Glauber dynamics of the hard-core gas on the Lieb lattice

Every site of the Lieb lattice (each corner site has 4 neighbours; each edge site has 2 neighbours) has a particle (●) or none (○). A configuration's weight has a factor 0 per bond with both ends occupied. At rate 1 each site is redrawn given the rest. Bound the generator's least nonzero decay rate Δ, for all large periodic systems whose sides are multiples of 6 cells.

All bounds and ranges are rounded outwards (lower limits down, upper ones up). The percentage width comes from the printed bounds.

Dobrushin's bound. A one-site difference between two coupled copies heals at rate 1. It spreads to a neighbour no faster than its influence, the total variation by which it changes that neighbour's law. So Δ ≥ 1 − Σ influence. Throughout, outside neighbours are treated as independent, even if shared or adjacent, which only adds cases. A site's law, as one neighbour (the partner) changes, with one row for each value of its odds:
other neighbours | odds ●:○ without the partner | P(●) if the partner is ●, ○ | influence
corner site:
●●● | 0:1 | 0, 0 | 0
○○○ | 1:1 | 0, 1/2 | 1/2
edge site:
● | 0:1 | 0, 0 | 0
○ | 1:1 | 0, 1/2 | 1/2
Here weighting corner and edge sites 7:5 multiplies each term by the neighbour's weight over the site's, and 1 − max((20/7)·1/2, (14/5)·1/2) is −3/7, so it fails.

Pairs. Minus the generator is a sum H of projectors hₓ = 1 − (conditional average over site x), which commute unless adjacent, so H² ≥ H + Σ{h,h′} over bonds. Also {h,h′} ≥ −c(th + h′/t) for any t > 0, with c the two sites' maximal correlation given the rest. The largest distinct values:
their odds without each other | joint weights | c²
1:1, 1:1 | [[0,1], [1,1]] | 1²/(1·2·1·2) = 1/4
So the largest c equals the largest influence, and this gains nothing on Dobrushin.

Clusters. A semidefinite program shares the products in H² among the bonds and the connected sets of k sites, so that each set's Σb{h,h′} + Σah is ≥ 0 for every boundary. Then Δ ≥ 1 − Σa, summed over the sets that contain a site.
k | shapes | boundary cases | Δ ≥ (each a constant) | Δ ≥ (each a depends on the neighbours) | unknowns in the latter | seconds
2 | 1 | 3 | fails (≈ −0.41) | fails (≈ −0.41) | 2 | 0.01
3 | 2 | 11 | fails (≈ −0.045) | fails (≈ −0.045) | 10 | 0.02
4 | 2 | 18 | 0.0936 | 0.0936 | 16 | 0.05
5 | 4 | 36 | 0.191 | 0.191 | 35 | 0.1
Without the positive products of non-neighbours, k = 5 gives none.

Upper bound. Δ ≤ ⟨H²⟩/⟨H⟩ for any test function. Take Σεₓuₓ, with u = 1, 0 on ●, ○ and ε alternating in sign, of size 2:1 on corner and edge sites. With dₓ = hₓuₓ, the ratio is 1 + 2Σ_bonds Re(ε*ε′)⟨dd′⟩/Σ_sites |ε|²⟨d²⟩. Each average lies between its extremes over all boundary conditions of a surrounding patch:
patch | ⟨d²⟩ corner | ⟨d²⟩ edge | ⟨dd′⟩ | Δ ≤
6 sites (0.01 s) | 0.029 to 0.201 | 0.099 to 0.236 | 0.0096 to 0.0834 | 0.880
10 sites (0.02 s) | 0.0294 to 0.0825 | 0.115 to 0.221 | 0.0096 to 0.058 | 0.802
14 sites (0.03 s) | 0.031 to 0.0825 | 0.174 to 0.221 | 0.0119 to 0.0302 | 0.754
20 sites (0.5 s) | 0.0345 to 0.0825 | 0.194 to 0.22 | 0.0137 to 0.0254 | 0.716
Per cell, the last is 1 + (−16·0.0137)/(4·0.0825 + 2·0.22). So 0.191 ≤ Δ ≤ 0.716, a width of 73% of the upper bound.